Blume–Emery–Griffiths model on the hyperkagome lattice, with J₁, J₂′, K₁, h and D

The infinite hyperkagome lattice has sites (1,−1,−1), (2,0,−1), (−1,1,−1), (1,0,0), (0,1,0), (−1,2,0), (−1,−1,1), (0,0,1), (2,2,1), (0,−1,2), (2,1,2), (1,2,2), repeated with periods (4,0,0), (0,4,0) and (0,0,4), with metric R² = x² + y² + z². Each site has a spin S = 0 or ±1, and H = Σ J SᵢSⱼ + Σ K Sᵢ²Sⱼ² + Σ D Sᵢ² − Σ h Sᵢ, counting each pair once, with couplings labelled by symmetry class.

class | R² | example | pairs per site
1 | 2 | (1,0,0) to (0,1,0) | 2
2′ | 6 | (1,0,0) to (−1,−1,1) | 1

Bound the ground-state energy per site, E₀, for (J₁, J₂′, K₁, h, D) = (3, 1, −3, 4, 1), (3, 1, 1, 9, 3), (5, 1, 2, 2, 1) and (2, −2, 1, 7, 2).

With spatial averages M = ⟨S⟩, Q = ⟨S²⟩, C = ⟨SᵢSⱼ⟩ and X = ⟨Sᵢ²Sⱼ²⟩, the energy per site is E = 2J₁C₁ + J₂′C₂′ + 2K₁X₁ − hM + DQ. An inequality that holds in every state of a small cluster can be averaged over all the cluster's symmetry images. That makes it a linear constraint on these moments in any configuration, periodic or not. Below, a, b, c, … are the values on a cluster's sites, in order, and brackets give the classes of their pairs. Each step adds a constraint that the last optimum violates, and minimizes E again. The steps were picked from a wider search, with the final certificate known.

For (3, 1, −3, 4, 1), E = −4M + Q + 6C₁ + C₂′ − 6X₁. Term by term, E ≥ −17 at the moments (M, Q, C₁, C₂′, X₁) = (1, 0, −1, −1, 1).
On the site a (1,0,0), the integer N = a has ⟨N⟩ = M and ⟨N²⟩ = Q, so N(N−1) ≥ 0 gives L₁ = −M + Q ≥ 0. It was −1 at the last optimum; now linear programming gives E ≥ −16 at (1, 1, −1, −1, 1).
On (1,0,0), (0,1,0) [in class 1], (a+b)(a+b−1) ≥ 0 gives L₂ = −M + Q + C₁ ≥ 0. It was −1; now E ≥ −12 at (0, 1, −1, −1, 1).
On the equilateral triangle a (1,0,0), b (0,1,0), c (0,0,1) [all pairs in class 1], (a+b+c)(a+b+c−1) ≥ 0 gives L₃ = −M + Q + 2C₁ ≥ 0. It was −1; now E ≥ −10 at (1, 1, 0, −1, 1).
On (1,0,0), (−1,−1,1) [in class 2′], −a − b + ab ≥ −1 in all 3² states, so L₄ = 1 − 2M + C₂′ ≥ 0. It was −2; now E ≥ −9 at (0, 1, −1/2, −1, 1).
On (1,−1,−1), (1,0,0), (0,1,0) [ab, bc in class 1; ac in 2′], (a+b+c)(a+b+c−1) ≥ 0 gives L₅ = −3M + 3Q + 4C₁ + 2C₂′ ≥ 0. It was −1; now E ≥ −26/3 at (1/3, 1, −1/3, −1/3, 1).
The certificate is E + 26/3 = (7/3)L₃ + (1/3)L₄ + (1/3)L₅ + (7/3)(1 − Q) + 6(1 − X₁), in which no term is negative. From above, a search of periodic cells suggests S = −1 where 2x + z ≡ 0, 3 mod 4; otherwise S = +1 (12-site cell). Per cell SᵢSⱼ sums to −8 over 24 and −4 over 12 pairs, which matches the optimum, so E₀ = −26/3.
Relative to the ordering energy (a uniformly random configuration’s energy minus this one’s), −2 + 26/3 = 20/3, the gap went 125%, 110%, 50%, 20%, 5.0%, 0, and dropping one constraint reopens it to 28% (L₃), 5.0% (L₄) or 5.0% (L₅). For general couplings the multipliers are (J₁ − 4J₂′ + 2h)/3 on L₃, (2h − 2J₁ − J₂′)/3 on L₄, (J₁ + 2J₂′ − h)/3 on L₅, (4J₁ + 2J₂′ − h − 3D)/3 on (1 − Q) and −2K₁ on (1 − X₁). Varying h alone, the proof holds for 7/2 ≤ h ≤ 5.

For (3, 1, 1, 9, 3), E = −9M + 3Q + 6C₁ + C₂′ + 2X₁. With L₁ to L₅, E ≥ −5 at (1, 1, 0, 1, 0).
On the sites of L₂, −a² − b² + a²b² ≥ −1 in all 3² states, so L₆ = 1 − 2Q + X₁ ≥ 0. It was −1; now E ≥ −3 at (1, 1, 0, 1, 1).
On the sites of L₅, (a+b+c−1)(a+b+c−2) ≥ 0 gives L₇ = 2 − 9M + 3Q + 4C₁ + 2C₂′ ≥ 0. It was −2; now E ≥ −5/2 at (1/2, 1/2, 0, 1/2, 0).
On the sites of L₃, (a+b+c−1)(a+b+c−2) ≥ 0 gives L₈ = 2 − 9M + 3Q + 6C₁ ≥ 0. It was −1; now E ≥ −25/12 at (1/3, 1/2, −1/12, −1/12, 0).
On the sites of L₂, ab + a²b² ≥ 0 in all 3² states, so L₉ = C₁ + X₁ ≥ 0. It was −1/12; now E ≥ −2 at (7/18, 1/2, 0, 0, 0).
The certificate is E + 2 = (1/2)L₇ + (1/2)L₈ + L₉ + X₁. Take S = +1 where 2x + z ≡ 0, 3 mod 4; otherwise S = 0 (12-site cell). Per cell SᵢSⱼ sums to 0 over 24 and 0 over 12 pairs, and the moments are (1/3, 1/3, 0, 0, 0), so E₀ = −2.
Relative to the ordering energy, 26/9 + 2 = 44/9, the gap went 61%, 20%, 10%, 1.7%, 0, and dropping one constraint reopens it to 3.9% (L₇), 10% (L₈) or 1.7% (L₉).

For (5, 1, 2, 2, 1), E = −2M + Q + 10C₁ + C₂′ + 4X₁. With L₁ to L₉, E ≥ −4 at (−1, 1, −1, −1, 1).
On the sites of L₃, (a+b+c)(a+b+c+1) ≥ 0 gives L₁₀ = M + Q + 2C₁ ≥ 0. It was −2; now E ≥ −5/3 at (0, 2/3, −1/3, −1/3, 1/3).
The certificate is E + 5/3 = (5/3)L₃ + (1/2)L₅ + (5/3)L₆ + (7/3)L₉ + (7/6)L₁₀. Take S = −1 at (0,1,0), (3,3,1), (1,2,2), (2,0,3); S = +1 at (1,0,0), (2,2,1), (0,3,2), (3,1,3); otherwise S = 0, with periods (4,0,0), (0,4,0), (0,0,4) (12-site cell). Per cell SᵢSⱼ sums to −8 over 24 and −4 over 12 pairs, which matches the optimum, so E₀ = −5/3.
Relative to the ordering energy, 22/9 + 5/3 = 37/9, the gap went 57%, 0, and dropping one constraint reopens it to 14% (L₃), 16% (L₅), 20% (L₆), 14% (L₉) or 57% (L₁₀). As Q = 2/3 − (1/6)L₃ − (2/3)L₆ + (2/3)L₉ − (1/6)L₁₀, any configuration within ε of E₀ has 2/3 − (2/5)ε ≤ Q ≤ 2/3 + (2/7)ε.

For (2, −2, 1, 7, 2), E = −7M + 2Q + 4C₁ − 2C₂′ + 2X₁. With L₁ to L₁₀, E ≥ −23/6 at (1/2, 1/2, 1/6, 1, 0).
On the sites of L₄, (a−b)(a−b−1) ≥ 0 gives L₁₁ = Q − C₂′ ≥ 0. It was −1/2; now E ≥ −17/6 at (1/2, 1/2, 1/6, 1/2, 0).
On the sites of L₂, −ab + a²b² ≥ 0 in all 3² states, so L₁₂ = −C₁ + X₁ ≥ 0. It was −1/6; now E ≥ −49/18 at (7/18, 1/2, 0, 1/2, 0).
On the sites of L₃, −a² − b² − c² + a²b² + a²c² + b²c² ≥ −1 in all 3³ states, so L₁₃ = 1 − 3Q + 3X₁ ≥ 0. It was −1/2; now E ≥ −8/3 at (2/3, 2/3, 1/3, 2/3, 1/3).
The certificate is E + 8/3 = L₆ + (7/9)L₈ + 2L₁₁ + (2/3)L₁₂ + (1/9)L₁₃. Take S = 0 at (1,0,−4), (2,2,−3), (0,3,−2), (1,−1,−1), (−1,1,−1), (3,1,−1), (1,3,−1), (3,−2,0), (−4,1,0), (0,1,0), (0,5,0), (0,0,1), (4,0,1), (−2,2,1), (6,2,1), (3,3,1), (7,3,1), (1,−2,2), (2,1,2), (6,1,2), (0,3,2), (−2,0,3), (5,3,3), (2,4,3), (1,0,4), (3,2,4), (1,2,6); otherwise S = +1, with periods (4,4,−4), (−4,4,4), (4,0,8) (72-site cell). Per cell SᵢSⱼ sums to 42 over 144 and 42 over 72 pairs, and the moments are (5/8, 5/8, 7/24, 7/12, 7/24), so −8/3 ≤ E₀ ≤ −61/24. The gap, 1/24 + 2·(1/24) = 1/8, comes from L₆ = 1/24 and L₁₁ = 1/24. The search did not close it.
Relative to the ordering energy, 20/9 + 61/24 = 343/72, the gap went 27%, 6.1%, 3.8%, 2.6%, and dropping one constraint widens it to 9.6% (L₆), 22% (L₈), 24% (L₁₁) or 3.8% (L₁₃). Dropping just L₁₂ costs nothing. The simpler choice of S = 0 where 2x + 3y + z ≡ 0, 1, 6 mod 8; otherwise S = +1 (24-site cell) has moments (2/3, 2/3, 1/3, 7/12, 1/3), so the certificate's nonzero term is L₁₁ = 1/12, and it lies 2·(1/12) = 1/6 above the lower bound.

The searches whose results were kept took 1 s.